Two equal rooms joined by three doors

The hard box 0 < x < 30, 0 < y < 12 has a thin hard wall at x = 15, open for 0 < y < 1, 8 < y < 9 and 10 < y < 12. Bound the lowest levels of the continuum −∇².

Bounds, including those on the lowest level's shift, are rounded outwards (lower ones down, upper ones up). Gaps and the shift come from the printed numbers.

Without the wall, the first levels are 29π²/3600 = 0.07951 and 41π²/3600 = 0.11240383. With the doors shut, the first is 41π²/3600 = 0.11240383. At energy E, the mode sin qy with q = mπ/12 has κ = √(q² − E), and with unit value at the wall and zero at both ends, its slope drops there by D = 2κ coth 15κ.

Weinstein's method lowers the levels by relaxing ψ = 0 on the wall to the single condition ∫gψ dy = 0. Take g = −2 on (1, 1.25), 4 on (1.25, 7.75), 12 on (7.75, 8), 9 on (9, 9.25), 4 on (9.25, 9.75) and 6 on (9.75, 10), so that G = ∫g sin qy dy = [−2 cos(q) + 6 cos(5q/4) + 8 cos(31q/4) − 12 cos(8q) + 9 cos(9q) − 5 cos(37q/4) + 2 cos(39q/4) − 6 cos(10q)]/q. At E = 0.111:

m | κ | D | G | G²/D ≤
1 | 0.206061i | −8.125 | 27.2723 | −91.54
2 | 0.40393 | 0.8079 | 2.427 | 7.30
3 | 0.7112 | 1.422 | 2.218 | 3.46
4 | 0.9928 | 1.986 | 1.812 | 1.66
5 | 1.266 | 2.532 | −1.742 | 1.20
6 | 1.535 | 3.070 | −0.534 | 0.10
7 | 1.802 | 3.604 | −3.712 | 3.83
8 | 2.0677 | 4.135 | 1.215 | 0.36
9 | 2.3325 | 4.665 | −5.258 | 5.93
10 | 2.5967 | 5.193 | −0.523 | 0.06

The later terms add at most 21.44, for a total of at most −46.2. A negative total means that the constraint removes the one level below E, so λ₁ ≥ 0.111. From above, let ψ solve −∇²ψ = Eψ in each room. Across the doors it is piecewise linear, with 0 at the ends and 1 at 0.5, 6 at 8.5, 4 at 10.5 and 3 at 11. Its transform is F = [4 sin(q/2) − 2 sin(q) − 12 sin(8q) + 24 sin(17q/2) − 12 sin(9q) − 8 sin(10q) + 10 sin(21q/2) + sin(11q)]/q². At E = 0.1122:

m | κ | D | F | F²D ≤
1 | 0.20895234i | −57.19 | 3.6915 | −779.3
2 | 0.40244 | 0.8049 | −5.097 | 21.0
3 | 0.7104 | 1.421 | 4.477 | 28.5
4 | 0.9922 | 1.984 | −1.880 | 7.1
5 | 1.2654 | 2.531 | 1.045 | 2.8
6 | 1.5347 | 3.069 | −0.921 | 2.7
7 | 1.8017 | 3.603 | 3.353 | 40.6
8 | 2.0674 | 4.135 | −3.751 | 58.2
9 | 2.3323 | 4.665 | 3.7555 | 65.8
10 | 2.5965 | 5.193 | −0.306 | 0.5

The later terms add at most 346.1, for a total of at most −206. This has the sign of ∫|∇ψ|² − Eψ², so λ₁ ≤ 0.1122. With several functions of each kind the sums become matrices, whose negative eigenvalues count the levels. The first row below starts afresh, with a constant g on each piece of wall and a single hat function in each door, and later rows subdivide these, most finely near the wall's tips. Levels that the first row already fixes to within 0.05% are left out.

functions g, ψ | λ₁ | λ₃ | λ₅ | λ₁'s gap/shift | time
2, 3 | 0.11126 to 0.11216 | 0.2381 to 0.2430 | 0.3082 to 0.3175 | 243% | 80 ms
10, 8 | 0.11196 to 0.11208 | 0.2421 to 0.2427 | 0.3167 to 0.3173 | 32% | 0.1 s
20, 18 | 0.112019 to 0.112044 | 0.2423 to 0.2425 | 0.3171 to 0.3173 | 6.8% | 0.2 s
42, 42 | 0.1120315 to 0.1120340 | 0.2424 to 0.2425 | 0.3171 to 0.3172 | 0.68% | 0.4 s

The shift of λ₁ from the shut room is 0.0003698 to 0.0003724, and the table divides by the first. This shift is also the splitting from the lowest odd state, since that ignores the doors.